A moment bootstrap for the extended Hubbard model on a chain with hexagons and five sites per cell at n = 1

Spin-½ electrons move on an infinite one-dimensional lattice with sites A, B, C, D and E in each cell. Each cell's bonds, with the far end's cell offset in brackets, are of two types:
  α: A–B, C–D(1)
  β: B–E, C–E, D–E, A–E(1)
Coordination numbers are 2 for A, B, C and D, and 4 for E.

  H = Σ_bonds [−t T_ij + V q_i q_j] + Σ_sites (U/2) q_i²,

with T_ij = Σ_σ (c†_iσ c_jσ + h.c.) and q_i = n_i − 1. Here t = 1, V = 1.5 and U = 12. There is n = 1 electron per site, and e is the ground-state energy per site. Which families of operators raise the lower bound on e most?

Bounds on e are rounded outwards (lower ones down, upper ones up), and a tiny safety margin can shift even round values. Gaps and percentages come from the rounded bounds.

For any operators O_a, the matrix ⟨O_a† O_b⟩ is positive semidefinite. The expectation values (moments) of a ground state averaged over the symmetries of H, particle–hole included, obey this. So the least energy of all symmetric moments that do, and that have the given density, is a lower bound, which a sum of squares certifies. Sites are named by position, so B1 is site B of cell 1. The equations of motion
  [c↑(A0), H] = 12(n↓(A0) − ½) c↑(A0) − [c↑(B0) + c↑(E1)] + 1.5 [q(B0) + q(E1)] c↑(A0),
  [c↑(E1), H] = −[c↑(A0) + c↑(B1) + c↑(C1) + c↑(D1)] + 12(n↓(E1) − ½) c↑(E1) + 1.5 [q(A0) + q(B1) + q(C1) + q(D1)] c↑(E1)
suggest which O to try.

Positive density matrices on single bonds, kept throughout, give e ≥ −1.0891. At that optimum the amplitudes g = ⟨c†_i↑ c_j↑⟩ around site E have Σg² = 4 × 0.37634² ≈ 0.567, above Pauli's limit ⟨n↑⟩(1 − ⟨n↑⟩) = 0.500 × 0.500 ≈ 0.250. Operators are taken from windows: those of radius 0 to 4, counted in bonds, around the site A0 hold 1, 3, 7, 12 and 15 sites. Taking as O every c_i and c†_i in the largest window gives −0.9187. That optimum has Σg² = 4 × 0.250² ≈ 0.250. The site is empty, spin up, spin down or doubly occupied with probabilities 0.033, 0.467, 0.467 and 0.033, for which Cauchy–Schwarz allows 0.467(√0.033 + √0.033)² ≈ 0.062, so no state has these moments. Adding b_iσ = (2n_i,−σ − 1)c_iσ gives −0.4645. With windows of radius 0, 1, 2, 3 and 4 this bound is −1.0891, −0.6587, −0.4666, −0.4647 and −0.4645.

Upper bounds come from trial states. Uncorrelated sites, filled at random so as to minimize just the on-site terms, have energy 0. A Hartree–Fock state in a doubled cell (local spins up to 0.48, hardly any net spin) gives e ≤ −0.2247. Matrix-product states of bond dimension 16, 40 and 100 give e ≤ −0.2758, −0.2858 and −0.2863. A gap is the distance from a lower bound to −0.2863, relative to the energy 0.2863 gained over the uncorrelated sites.

Each round now tries every remaining family and keeps the best. One-site operators fill the window of radius 4, and the others that of radius 3, which has 12 bonds. Here a pair i, j is a bond; a triple i, j, k is any three connected sites; l is two bonds from i; S is the spin. Adjoints and all spin components are included. The 4-site ρ is the density matrix of the sites A0 B0 C0 E0. A ground state also has ⟨[H, O]⟩ = 0, which is tried for number-conserving O of low degree whose equation needs no new moments. Trials above a size limit were skipped. Each entry is the rise of the rounded lower bound, in percent of the distance 0.1782 from −0.4645 to the upper bound, and 0 stands for anything under 0.05.
family | new moments at first | round 1 | round 2 | round 3 | round 4 | round 5 | round 6
{n_i, n_i², S_i, c†_i c_j} | 169 | 27.6 | 12.2 | 0.3 | 0.1 | 0.1 | 0.1
{c_i c_i, c_i c_j} | 61 | 0 | 0 | 0.1 | 0 | 0.1 | 0
q_i c_j | 97 | 43.6 | 19.6 | 2.0 | 1.6 | 2.0 | kept
S_i c_j | 126 | 55.7 | kept | kept | kept | kept | kept
c†_i c_j c_j | 96 | 2.6 | 0.2 | 2.7 | 1.6 | kept | kept
S_i S_j | 56 | 0 | 0 | 0 | 0 | 0 | 0
{c†_i b_j, b†_i b_j} | 317 | 0 | 0 | 0 | 0 | 0 | not tried
c†_i c_j c_k | 962 | 8.8 | 4.0 | not tried | not tried | not tried | not tried
c†_i c_l | 191 | 0 | 0 | 0 | 0 | 0 | not tried
q_i c_l | 182 | 0.5 | 0.2 | 0.6 | 0.7 | not tried | not tried
S_i c_l | 266 | 9.3 | 6.7 | 4.7 | kept | kept | kept
S_i S_l | 131 | 0 | 0 | 0 | 0 | 0 | 0
4-site ρ | 444 | 53.9 | 23.6 | kept | kept | kept | kept
⟨[H, O]⟩ = 0 | 0 | no equations | no equations | 0.1 | 0.1 | 0.1 | 0.4
Once 4-site ρ is in, the gain from c†_i c_j c_j grows from 0.2% to 2.7%.

In the ladder each row adds to those above it. The last columns are some uncertified means at one optimum. Sums and limits use their unrounded values.
added | moments | largest matrix | seconds for this solve alone | lower bound | gap | q_i² on A, B, C and D | T_ij on α | T_ij on β | q_i q_j on β | S_i·S_j on β | Σg² | its Cauchy–Schwarz limit
bonds only | 14 | 4 | <0.1 | −1.0891 | 280% | 0.171 | 1.505 | 1.505 | −0.171 | −0.622 | 0.567 | 0.142
c_i | 24 | 15 | <0.1 | −0.9187 | 221% | 0.067 | 1.000 | 1.000 | −0.067 | −0.700 | 0.250 | 0.062
b_i | 50 | 30 | <0.1 | −0.4645 | 62% | 0.076 | 0.846 | 0.600 | −0.076 | −0.430 | 0.090 | 0.093
S_i c_j | 176 | 54 | <0.1 | −0.3653 | 28% | 0.066 | 0.739 | 0.493 | −0.059 | −0.346 | 0.061 | 0.085
4-site ρ | 602 | 54 | 0.6 | −0.3233 | 13% | 0.053 | 0.640 | 0.469 | −0.023 | −0.322 | 0.055 | 0.078
S_i c_l | 987 | 92 | 0.9 | −0.3149 | 10% | 0.053 | 0.642 | 0.454 | −0.024 | −0.298 | 0.051 | 0.076
c†_i c_j c_j | 1191 | 116 | 2 | −0.3121 | 9.0% | 0.052 | 0.634 | 0.451 | −0.023 | −0.302 | 0.051 | 0.076
q_i c_j | 1436 | 140 | 3 | −0.3085 | 7.8% | 0.050 | 0.625 | 0.437 | −0.021 | −0.306 | 0.048 | 0.073
⟨[H, O]⟩ = 0 | 1436 | 140 | 3 | −0.3077 | 7.5% | 0.049 | 0.622 | 0.432 | −0.020 | −0.307 | 0.047 | 0.072
A spin with four neighbours has Σ_j S_i·S_j ≥ −1.5. In the row 'S_i c_j', site E holds a spin with probability 0.906, which allows −1.359, yet the sum is −1.383. The later rows respect this to 0.01 at that site.

From the bound −0.3077 after round 6, leaving out c_i costs 0.0451; b_i costs 0.0448; S_i c_j costs 0.0220; S_i c_l costs 0.0053; q_i c_j costs 0.0042; c†_i c_j c_j costs 0.0037; 4-site ρ costs 0.0032; ⟨[H, O]⟩ = 0 costs 0.0008.

The gap 0.0214 of the best bound splits among the terms of H by the difference of their uncertified means:
term | coefficient per site | mean in the bound | in the best trial state | part of the gap
q_i² on A, B, C and D | 4.8 | 0.0491 | 0.0453 | −0.018
q_i² on E | 1.2 | 0.0777 | 0.0719 | −0.007
T_ij on α bonds | −0.4 | 0.6219 | 0.5766 | 0.018
q_i q_j on α bonds | 0.6 | −0.0294 | −0.0261 | 0.002
T_ij on β bonds | −0.8 | 0.4324 | 0.4032 | 0.023
q_i q_j on β bonds | 1.2 | −0.0201 | −0.0176 | 0.003

Result: −0.3077 ≤ e ≤ −0.2863, a gap of 7.5%. The best mean-field energy found, −0.2247, is too high by 0.0616 to 0.0830.